Bazley's bounds for two particles on a 3-sphere, with softened dipolar repulsion

Two spin-½ fermions on the surface of a 3-sphere in ℝ⁴ have H = −½(∇₁² + ∇₂²) + V, with V = 20/(1 + r³) along the chord r, for unit radius. E is the second level of symmetry ³P°, whose states are functions of r times z₁ − z₂.

Bounds are rounded outwards (lower ones down, upper ones up). Gaps come from the printed numbers.

Write the state as f(r) times the free state with orbital momenta 0 and 1. On f, H = 3/2 + K + V, and means ⟨…⟩ have the weight r⁴(4 − r²)^(1/2) on [0, 2]. Here Krᵏ = ¼k(k + 6) rᵏ − k(k + 3) rᵏ⁻², so Kr² = −10 + 4r² and Kr⁴ = −28r² + 10r⁴. ⟨Krᵏ⟩ = 0 and ⟨r⟩ = μ = (512/105)/π ≈ 1.552140 give ⟨r²⟩ = 5/2, ⟨r³⟩ = (8/3)μ, ⟨r⁴⟩ = 7, ⟨r⁵⟩ = (256/33)μ, ⟨r⁶⟩ = 21, ⟨r⁷⟩ = (10240/429)μ, ⟨r⁸⟩ = 66, ⟨r⁹⟩ = (32768/429)μ and ⟨r¹¹⟩ = (1835008/7293)μ.

K has eigenfunctions f₀ = 1, f₁ = 1 − (2/5)r² and f₂ = 1 − r² + (3/14)r⁴, at 0, 4 and 10, and ⟨f₁²⟩ = ⟨1 − (4/5)r² + (4/25)r⁴⟩ = 1 − 2 + 28/25 = 3/25 and ⟨f₂²⟩ = ⟨1 − 2r² + (10/7)r⁴ − (3/7)r⁶ + (9/196)r⁸⟩ = 1 − 5 + 10 − 9 + 297/98 = 3/98. If P projects on the first n, Schwarz's inequality gives Bazley's V ≥ P(PV⁻¹P)⁻¹P. K plus this smaller operator is an n × n matrix with all other levels untouched, so its levels are lower bounds. V⁻¹ = (1 + r³)/20 needs
⟨f₀|1 + r³|f₀⟩ = ⟨1 + r³⟩ = 1 + (8/3)μ
⟨f₀|1 + r³|f₁⟩ = ⟨1 − (2/5)r² + r³ − (2/5)r⁵⟩ = 1 − 1 + (8/3)μ − (512/165)μ = −(24/55)μ
⟨f₁|1 + r³|f₁⟩ = ⟨1 − (4/5)r² + r³ + (4/25)r⁴ − (4/5)r⁵ + (4/25)r⁷⟩ = 3/25 + (40/143)μ
⟨f₀|1 + r³|f₂⟩ = ⟨1 − r² + r³ + (3/14)r⁴ − r⁵ + (3/14)r⁷⟩ = (24/1001)μ
⟨f₁|1 + r³|f₂⟩ = ⟨1 − (7/5)r² + r³ + (43/70)r⁴ − (7/5)r⁵ − (3/35)r⁶ + (43/70)r⁷ − (3/35)r⁹⟩ = −(56/715)μ
⟨f₂|1 + r³|f₂⟩ = ⟨1 − 2r² + r³ + (10/7)r⁴ − 2r⁵ − (3/7)r⁶ + (10/7)r⁷ + (9/196)r⁸ − (3/7)r⁹ + (9/196)r¹¹⟩ = 3/98 + (168/2431)μ.
Normalized, V⁻¹ ≈ [[0.2570, −0.09776, 0.01063], [−0.09776, 0.2309, −0.1003], [0.01063, −0.1003, 0.2252]], which is inverted before rounding.
For n = 2, inverting and adding K gives [[4.6390, 1.9641], [1.9641, 9.1624]], with second eigenvalue 6.9007 + √(2.2617² + 1.9641²) ≈ 9.896 < 10, so E − 3/2 ≥ 9.896.
For n = 3, inverting and adding K gives [[4.762, 2.379, 0.834], [2.379, 10.557, 2.808], [0.834, 2.808, 15.652]], with second eigenvalue 9.918 < 18, so E − 3/2 ≥ 9.917.

Rayleigh–Ritz in the same functions gives upper bounds. Here are the bounds on E − 3/2, with gaps relative to V's shift of this level, about 5.93.
n | lower | upper | gap
2 | 9.896 | 11.677 | 30%
3 | 9.917 | 9.945 | 0.47%
4 | 9.9288 | 9.9332 | 0.074%
8 | 9.931872803 | 9.931872904 | 1.7×10⁻⁶%
16 | 9.93187289698 | 9.93187289710 | 2.0×10⁻⁹%
Altogether 11.43187289698 ≤ E ≤ 11.43187289710.